Two unequal rooms joined by two doors

The hard box 0 < x < 6, 0 < y < 5 has a thin hard wall at x = 4, open for 1 < y < 2 and 3 < y < 4. Bound the lowest levels of the continuum −∇².

Bounds, including those on the lowest level's shift, are rounded outwards (lower ones down, upper ones up). Gaps, percentages and the shift come from the printed numbers.

Without the wall, the first levels are 61π²/900 = 0.6689 and 34π²/225 = 1.491. With the doors shut, the first is 41π²/400 = 1.011634. At energy E, the mode sin qy with q = mπ/5 has κ = √(q² − E), and with unit value at the wall and zero at both ends, its slope drops there by D = κ(coth 4κ + coth 2κ).

Weinstein's method lowers the levels by relaxing ψ = 0 on the wall to the single condition ∫gψ dy = 0. Take g = 2 on (0, 0.75), 9 on (0.75, 1), 12 on (2, 2.25), 6 on (2.25, 2.75), 12 on (2.75, 3), 9 on (4, 4.25) and 2 on (4.25, 5), so that G = ∫g sin qy dy = [2 + 7 cos(3q/4) − 9 cos(q) + 12 cos(2q) − 6 cos(9q/4) + 6 cos(11q/4) − 12 cos(3q) + 9 cos(4q) − 7 cos(17q/4) − 2 cos(5q)]/q. At E = 0.97:

m | κ | D | G | G²/D ≤
1 | 0.75843i | −6.963 | 11.859 | −20.19
3 | 1.6072 | 3.220 | −1.176 | 0.43
5 | 2.983 | 5.966 | 8.790 | 12.96
7 | 4.2865 | 8.573 | −2.953 | 1.02
9 | 5.568 | 11.14 | −3.7762 | 1.29
11 | 6.841 | 13.68 | 2.179 | 0.35
13 | 8.109 | 16.22 | −0.823 | 0.05
15 | 9.373 | 18.75 | 6.831 | 2.49
17 | 10.636 | 21.27 | −1.638 | 0.13
19 | 11.897 | 23.79 | −1.151 | 0.06

The modes that the table skips have G = 0. The later terms add at most 0.92, for a total of at most −0.49. A negative total means that the constraint removes the one level below E, so λ₁ ≥ 0.97. From above, let ψ solve −∇²ψ = Eψ in each room. Across the doors it is piecewise linear, with 0 at the ends and 1 at 1.5 and 1 at 3.5. Its transform is F = [−2 sin(q) + 4 sin(3q/2) − 2 sin(2q) − 2 sin(3q) + 4 sin(7q/2) − 2 sin(4q)]/q². At E = 0.987:

m | κ | D | F | F²D ≤
1 | 0.769556i | −12.103 | 0.8024 | −7.792
3 | 1.602 | 3.209 | 0.2868 | 0.264
5 | 2.9804 | 5.961 | −0.8106 | 3.917
7 | 4.2846 | 8.569 | 0.2029 | 0.353
9 | 5.567 | 11.13 | 0.395 | 1.737
11 | 6.840 | 13.68 | −0.2643 | 0.956
13 | 8.107 | 16.21 | −0.059 | 0.057
15 | 9.372 | 18.74 | 0.0901 | 0.153
17 | 10.635 | 21.27 | −0.009 | 0.002
19 | 11.897 | 23.79 | −0.002 | 0.001

The modes that the table skips have F = 0. The later terms add at most 0.210, for a total of at most −0.142. This has the sign of ∫|∇ψ|² − Eψ², so λ₁ ≤ 0.987. With several functions of each kind the sums become matrices, whose negative eigenvalues count the levels. The first row below starts afresh, with a constant g on each piece of wall and a single hat function in each door, and later rows subdivide these, most finely near the wall's tips. Levels that the first row already fixes to within 0.05% are left out.

functions g, ψ | λ₁ | λ₂ | λ₃ | λ₅ | λ₁'s gap/shift | time
3, 2 | 0.961 to 0.987 | 2.067 to 2.158 | 2.31 to 2.57 | 3.06 to 3.63 | 73% | 90 ms
10, 6 | 0.9714 to 0.9808 | 2.132 to 2.149 | 2.414 to 2.506 | 3.41 to 3.54 | 26% | 0.2 s
20, 14 | 0.9747 to 0.9771 | 2.138 to 2.143 | 2.446 to 2.469 | 3.460 to 3.492 | 6.7% | 0.2 s
44, 34 | 0.97575 to 0.97594 | 2.140 to 2.141 | 2.456 to 2.458 | 3.474 to 3.478 | 0.53% | 0.5 s

The shift of λ₁ from the shut room is 0.03569 to 0.03589, and the table divides by the first. That is 10% of what removing the wall would give, with 40% of it open.